A particle in a polyomino of 19 squares

· A · B · · ·
· C D E · · ·
· F G H I J K
L M N O P · ·
Q · R · S · ·

A to S are unit squares. Bound the lowest eigenvalue λ of the continuum −∇² in the lettered region, with ψ = 0 on its walls. Where is the coarse lower bound's slack?

Bounds are rounded outwards (lower ones down, upper ones up). Gaps come from the printed bounds.

Enlarging the region lowers λ, so the enclosing 7×5 box gives λ ≥ π²(1/49 + 1/25) ≥ 0.5962. Rounding it into a disc of the same area 19 also lowers it (Faber–Krahn), so λ ≥ 2.4048²π/19 ≥ 0.9562. Along a wall-to-wall chord of length ℓ, the kinetic energy is at least π²/ℓ² per unit probability. Summed over the axis-parallel chords through a point, 1/ℓ² is 1/36 + 1/16 = 13/144 in F, G and H; 1/25 + 1/16 = 41/400 in M, N and O; 1/36 + 1/9 = 5/36 in I; 1/25 + 1/9 = 34/225 in P; 1/16 + 1/9 = 25/144 in C, D and E; 1/25 + 1/4 = 29/100 in L; and no less in A, B, J, K, Q, R and S. So λ ≥ 13π²/144 ≥ 0.8910.

The inscribed 3×3 rectangle CDEFGHMNO gives λ ≤ 2π²/9 ≤ 2.194. A better trial state mixes the normalized ground states of two rectangles, each extended by zero: u₁ on CDEFGHMNO (3×3, level 2.194) and u₂ on FGHIMNOP (4×2, level 3.085). Where they overlap, (∫uᵢuⱼ, ∫∇uᵢ·∇uⱼ) is (0.722, 1.24) for u₁u₂. These are rounded to the safe side, and ψ = 10u₁ + 3u₂ has ∫ψ² ≥ 152.32 and ∫|∇ψ|² ≤ 321.565, so λ ≤ 2.112.

Hersch's method gives each shared edge its own number p, and adds p∫ψ² over that edge to the energy on one side and −p∫ψ² on the other, which changes nothing in total. Each square then separates into intervals with these Robin coefficients at their ends (∞ at walls), and λ is at least the lowest square's level. The table gives each interval's two coefficients and its ground state, with rounded constants and coordinates measured within the square, and adds up the exact levels, each rounded down.

square | x ends: ground state | y ends: ground state | level ≥
A | (∞, ∞): sin(πx) | (−2.87, ∞): sinh(2.85(1−y)) | 9.869 − 8.128 = 1.741
B | (∞, ∞): sin(πx) | (−2.87, ∞): sinh(2.85(1−y)) | 9.869 − 8.128 = 1.741
C | (∞, −0.49): sin(1.18x) | (−0.59, 2.87): sin(0.575(1−y) + 0.20) | 1.382 + 0.330 = 1.712
D | (0.49, 0.1): cos(0.729x − 0.59) | (−0.57, ∞): sin(1.09(1−y)) | 0.530 + 1.184 = 1.714
E | (−0.1, ∞): sin(1.50(1−x)) | (−0.97, 2.87): sinh(0.741(1−y) + 0.26) | 2.263 − 0.549 = 1.714
F | (∞, −0.64): sin(1.00x) | (0.19, 0.59): cos(0.837y − 0.22) | 1.005 + 0.700 = 1.705
G | (0.64, 0.23): cos(0.882x − 0.63) | (0.44, 0.57): cos(0.963y − 0.43) | 0.778 + 0.927 = 1.705
H | (−0.23, 1.37): sin(0.769(1−x) + 0.51) | (0.34, 0.97): cos(1.06y − 0.31) | 0.590 + 1.113 = 1.703
I | (−1.37, 2.85): sinh(1.29(1−x) + 0.49) | (0.51, ∞): sin(1.84(1−y)) | −1.678 + 3.389 = 1.711
J | (−2.85, 2.87): sinh(2.85(1−x) + 2.8) | (∞, ∞): sin(πy) | −8.123 + 9.869 = 1.746
K | (−2.87, ∞): sinh(2.85(1−x)) | (∞, ∞): sin(πy) | −8.128 + 9.869 = 1.741
L | (∞, −2.12): sinh(2.05x) | (2.87, ∞): sin(2.44(1−y)) | −4.207 + 5.941 = 1.734
M | (2.12, −0.84): sinh(0.595x + 0.29) | (∞, −0.19): sin(1.44y) | −0.354 + 2.072 = 1.718
N | (0.84, 0.38): cos(1.03x − 0.68) | (2.87, −0.44): sin(0.795y + 0.27) | 1.069 + 0.632 = 1.701
O | (−0.38, 0.56): sinh(0.176(1−x) + 0.33) | (∞, −0.34): sin(1.32y) | −0.031 + 1.738 = 1.707
P | (−0.56, ∞): sin(1.10(1−x)) | (2.87, −0.51): sin(0.703y + 0.24) | 1.209 + 0.494 = 1.703
Q | (∞, ∞): sin(πx) | (∞, −2.87): sinh(2.85y) | 9.869 − 8.128 = 1.741
R | (∞, ∞): sin(πx) | (∞, −2.87): sinh(2.85y) | 9.869 − 8.128 = 1.741
S | (∞, ∞): sin(πx) | (∞, −2.87): sinh(2.85y) | 9.869 − 8.128 = 1.741

Hence λ ≥ 1.701, set by N. Subdividing tightens this. Each row below uses the optimal p on its grid for the lower bound, and Rayleigh–Ritz with piecewise biquadratic functions for the upper one. Graded parts grow as 1:3:5:… from both ends.

parts per side | numbers p | functions | lower | upper | gap/upper | time
1 | 23 | 47 | 1.707 | 1.843 | 7.4% | 10 ms
2 equal | 122 | 245 | 1.746 | 1.825 | 4.3% | 40 ms
4 equal | 548 | 1097 | 1.780 | 1.818 | 2.1% | 70 ms
8 equal | 2312 | 4625 | 1.798 | 1.815 | 0.94% | 0.3 s
8 graded | 2312 | 4625 | 1.8054 | 1.8135 | 0.45% | 0.3 s
16 graded | 9488 | 18977 | 1.8108 | 1.8132 | 0.13% | 1.5 s

The certificate's 1.701 closes 87% of the gap between Faber–Krahn's 0.9562 and the upper bound 1.8132.

With undivided squares, the best p makes all 19 levels equal, and their Lagrange multipliers act as probabilities. On the best trial state the 19 inequalities have a total slack of 1.8132 − 1.707 ≈ 0.11. The shares, uncertified, are:

square | multiplier | trial probability | slack
G | 27.6% | 29.5% | 0.7%
H | 18.6% | 18.2% | 28.1%
N | 12.7% | 12.8% | 22.4%
D | 8.7% | 8.8% | 1.9%
O | 8.4% | 8.2% | 3.2%
F | 7.7% | 8.2% | 1.5%
E | 4.5% | 4.2% | 9.6%
M | 3.7% | 3.5% | 9.4%
C | 2.7% | 2.7% | 6.2%
I | 2.4% | 2.0% | 5.6%
P | 2.0% | 1.5% | 4.3%
R | 0.4% | 0.2% | 2.2%
L | 0.2% | 0.1% | 2.2%
B | 0.1% | 0.1% | 1.0%
A | 0.1% | <0.1% | 0.8%
S | 0.1% | <0.1% | 0.5%
the other three together | 0.1% | <0.1% | 0.4%